A ring of 26 squares around 1/4 of a flux quantum

A B C D · · ·
· E F G H I J
· K L ○ M N ·
· O P Q R S T
U V W X Y Z ·

A flux f = 1/4 threads the hole ○, and the lettered unit squares are field-free, with Neumann walls. Bound the lowest eigenvalue λ₁ of the continuum magnetic Laplacian.

Bounds, including those on the difference between two levels, are rounded outwards (lower ones down, upper ones up). Gaps and that difference come from the printed bounds.

For an upper bound, let ψ have constant modulus, and let its phase change only across the strips from the hole to the outside: DG, KL, MN and QX of length 2. They add like resistors, to Σ1/length = 2, so λ₁ ≤ (π/2)²/(26×2) ≤ 0.0475.

From below, split ψ into its means on the squares and a remainder, which costs at least π². That gives 1/λ₁ ≤ 1/a + 1/π², where a is the lowest level of the squares' graph Laplacian, with the phase π/2 on PQ and WX. Less 0.0172, that matrix has these Gaussian pivots:

square | neighbours | diagonal | pivot
A | B | 0.9828 | 0.983
B | A C E | 2.9828 | 1.965
C | B D F | 2.9828 | 2.474
D | C G | 1.9828 | 1.579
E | B F K | 2.9828 | 2.343
F | C E G L | 3.9828 | 2.799
G | D F H | 2.9828 | 1.714
H | G I M | 2.9828 | 2.399
I | H J N | 2.9828 | 2.566
J | I | 0.9828 | 0.593
K | E L O | 2.9828 | 2.379
L | F K P | 2.9828 | 1.739
M | H N R | 2.9828 | 2.427
N | I M S | 2.9828 | 1.652
O | K P V | 2.9828 | 2.379
P | L O Q W | 3.9828 | 2.653
Q | P R X | 2.9828 | 2.606
R | M Q S Y | 3.9828 | 3.009
S | N R T Z | 3.9828 | 2.785
T | S | 0.9828 | 0.624
U | V | 0.9828 | 0.983
V | O U W | 2.9828 | 1.403
W | P V X | 2.9828 | 1.424
X | Q W Y | 2.9828 | 1.418
Y | R X Z | 2.9828 | 1.406
Z | S Y | 1.9828 | 0.00056

All 26 are positive, so a > 0.0172 and λ₁ ≥ 0.0171. On Crouzeix–Raviart triangles of diameter h:

h | edges | Liu's bound | linear Ritz | gap/Ritz | time
1 | 172 | 0.0186 | 0.0236 | 21% | 30 ms
1/2 | 656 | 0.0199 | 0.0220 | 9.5% | 60 ms
1/4 | 2560 | 0.02051 | 0.02132 | 3.8% | 0.1 s
1/8 | 10112 | 0.02075 | 0.02107 | 1.5% | 0.6 s

Given Liu's bound on a higher level, Lehmann–Goerisch with quartic elements encloses two.

f | graph bound | given | λ₁ | λ₂ | strips' bound
1/16 | 0.00108 | λ₃ ≥ 0.298 | 0.001337 to 0.001338 | 0.2121 to 0.2122 | π²/3328 ≤ 0.00297
1/8 | 0.00437 | λ₃ ≥ 0.309 | 0.005325 to 0.005326 | 0.1983 to 0.1984 | π²/832 ≤ 0.0119
1/4 | 0.0171 | λ₃ ≥ 0.333 | 0.02090 to 0.02091 | 0.1606 to 0.1607 | π²/208 ≤ 0.0475
3/8 | 0.0371 | λ₃ ≥ 0.351 | 0.04535 to 0.04536 | 0.1205 to 0.1206 | 9π²/832 ≤ 0.107
7/16 | 0.0483 | λ₃ ≥ 0.356 | 0.05952 to 0.05954 | 0.1022 to 0.1023 | 49π²/3328 ≤ 0.146
1/2 | 0.0551 | λ₃ ≥ 0.358 | 0.06882 to 0.06884 | 0.09153 to 0.09154 | π²/52 ≤ 0.190

At f = 1/2 they avoid crossing by 0.0226 to 0.0228, and the lower quartic state has these probabilities, in percent and uncertified:

3.8 3.2 2.1 1.0   ·   ·   ·
  · 3.6 2.4 0.5 0.4 1.4 1.8
  · 4.7 4.1   ○ 1.9 2.4   ·
  · 6.1 5.7 5.1 4.1 4.0 4.3
8.0 7.2 6.5 5.8 5.1 4.8   ·